Ground-state bootstrap of a Kerr oscillator with two- and four-photon driving

A bosonic mode a has, with no cut-off on the number of quanta,
  H = a†²a² − 3a†a + 0.25(a†² + a²) + 0.1(a†⁴ + a⁴) + (a†²a + a†a²).
Bound its lowest eigenvalue E₀ on both sides.

Bounds, including derived ones, are rounded outwards (lower ones down, upper ones up). Widths and growth factors come from the printed numbers, and keep two significant digits.

Means are taken in a ground state, averaged over complex conjugation, so they are real. The equation of motion is
  [a, H] = 0.4a†³ + 2a†a² + 2a†a + a² + 0.5a† − 3a
For y(m, n) = ⟨a†ᵐaⁿ⟩, stationarity is the recursion
  −0.4n y(m + 3, n − 1) + 2(m − n) y(m + 1, n + 1) + 0.4m y(m − 1, n + 3) + (m − 2n) y(m + 1, n) + (2m − n) y(m, n + 1) − 0.6n(n − 1) y(m + 2, n − 2) − 0.5n y(m + 1, n − 1) + (m − n)(m + n − 4) y(m, n) + 0.5m y(m − 1, n + 1) + 0.6m(m − 1) y(m − 2, n + 2) − n(n − 1) y(m, n − 1) + m(m − 1) y(m − 1, n) − 0.4n(n − 2)(n − 1) y(m + 1, n − 3) − 0.25n(n − 1) y(m, n − 2) + 0.25m(m − 1) y(m − 2, n) + 0.4m(m − 2)(m − 1) y(m − 3, n + 1) − 0.1n(n − 3)(n − 2)(n − 1) y(m, n − 4) + 0.1m(m − 3)(m − 2)(m − 1) y(m − 4, n) = 0
Some of its first cases, as ⟨[O, H]⟩ = 0, are
  O = a: 0.4⟨a³⟩ + 2⟨a†a²⟩ + ⟨a²⟩ + 2⟨a†a⟩ − 2.5⟨a⟩ = 0
  O = a²: 4.8⟨a†a³⟩ + 2⟨a³⟩ + 4⟨a†a²⟩ − 2.8⟨a²⟩ + ⟨a†a⟩ + 2⟨a⟩ + 0.5 = 0
  O = a†a²: −0.4⟨a⁵⟩ + 0.8⟨a†a⁴⟩ + 2⟨a†²a³⟩ + 3⟨a†²a²⟩ + 0.7⟨a³⟩ + 2⟨a†a⟩ + 0.5⟨a⟩ = 0
  O = a³: 6⟨a†a⁴⟩ + 1.2⟨a†²a³⟩ + 3⟨a⁴⟩ + 6⟨a†a³⟩ − 3⟨a³⟩ + 5.1⟨a†a²⟩ + 6⟨a²⟩ + 3.9⟨a⟩ = 0
No operator lowers the ground energy, so ⟨O†[H, O]⟩ ≥ 0:
  O = a: −0.4⟨a⁴⟩ − 2⟨a†²a²⟩ − 3⟨a†a²⟩ − 0.5⟨a²⟩ + 3⟨a†a⟩ ≥ 0
  O = a†: 0.4⟨a⁴⟩ + 2⟨a†²a²⟩ + 3⟨a†a²⟩ + 0.5⟨a²⟩ + ⟨a†a⟩ + 4⟨a⟩ − 3 ≥ 0
  O = a†a: −1.6⟨a⁴⟩ − ⟨a†a²⟩ − ⟨a²⟩ ≥ 0
  O = a²: −0.8⟨a†a⁵⟩ − 4⟨a†³a³⟩ − 6⟨a†²a³⟩ − 1.2⟨a⁴⟩ − ⟨a†a³⟩ + 4⟨a†²a²⟩ − 2⟨a†a²⟩ − 0.5⟨a²⟩ ≥ 0
  O = a†²: 0.8⟨a†a⁵⟩ + 4⟨a†³a³⟩ + 6⟨a†²a³⟩ + 2.8⟨a⁴⟩ + ⟨a†a³⟩ + 20⟨a†²a²⟩ + 30⟨a†a²⟩ + 2.5⟨a²⟩ + 8⟨a†a⟩ + 24⟨a⟩ − 8 ≥ 0

For a short certificate, H equals −14.7 + v†Gv, where the positive pivots of G's Gaussian elimination show that it is a sum of squares:
  v = (a², a†a, a†², a, a†, 1), G = [0.3572, −0.0919, 0.1, 0.658, −0.158, 0.783; −0.0919, 0.589, 0.0919, −0.284, 0.559, −2.81; 0.1, 0.0919, 0.0538, 0.158, 0.067, −0.323; 0.658, −0.284, 0.158, 1.2518, −0.3938, 2.01; −0.158, 0.559, 0.067, −0.3938, 0.564, −2.703; 0.783, −2.81, −0.323, 2.01, −2.703, 14.0284], pivots ≈ 0.36, 0.57, 0.0013, 0.012, 0.0045, 0.14
So E₀ ≥ −14.7.

By themselves, squares O†O with O above degree 2 add nothing, since their leading terms can't cancel. They count in the rows that impose both ⟨O†O⟩ ≥ 0 and ⟨O†[H, O]⟩ ≥ 0. The table has the least and greatest ⟨H⟩ that the constraints allow, for all O up to a degree, from exactly checked semidefinite duals. The width between them is relative to 0.902, the best upper bound's gain over the best coherent state, whose energy is about −11.434.

constraints | free moments | lower | upper | width | seconds
squares only | 8 | −14.512 | none | — | 0.01
both, degree 2 | 9 | −14.512 | −1.086 | 15 | 0.03
both, degree 3 | 12 | −12.486 | −4.848 | 8.5 | 0.05
both, degree 4 | 15 | −12.33688 | −11.587 | 0.83 | 0.08
both, degree 5 | 18 | −12.33628303 | −12.33615 | 1.5×10⁻⁴ | 0.2
both, degree 6 | 21 | −12.336282916 | −12.336282914 | 2.2×10⁻⁹ | 0.4

A trial state with 70 oscillator states gives E₀ ≤ −12.336282915. With constraints left out at degree 5, each bound's distance from the opposite end of the best interval, [−12.336282916, −12.336282915], grows by the factor in brackets:

restriction | lower | upper
O above degree 2 only annihilates | −13.330 (×8.6×10⁶) | −2.272 (×76000)
O above degree 2 has at most one creation operator | −13.118 (×6.8×10⁶) | −2.311 (×75000)
⟨O†[H, O]⟩ ≥ 0 only to degree 4, stationarity kept | −12.33628339 (×4.1) | −12.103 (×1800)
⟨O†O⟩ only to degree 4 | −12.3362871 (×36) | −12.312 (×180)

With ⟨H⟩ at most the trial state's energy, the constraints bound other means, beside uncertified values.

mean of | certified at degree 5 | an optimum with squares only
a†a | [4.97170, 4.97171] | 5.62
a†²a² | [22.28751, 22.28752] | 26.97
a† + a | [−3.69301, −3.69300] | −3.66
a†² + a² | [3.46499, 3.46500] | 2.85

The best coherent state, rounded to a = −1.7 + 1.4i, gives E₀ ≤ −11.411. The ratio ⟨a†²a²⟩/⟨a†a⟩² is in [0.9016, 0.9017], so the number distribution is narrower than Poisson's. The variance of a + a† is in [0.7700, 0.7702], below the vacuum's 1.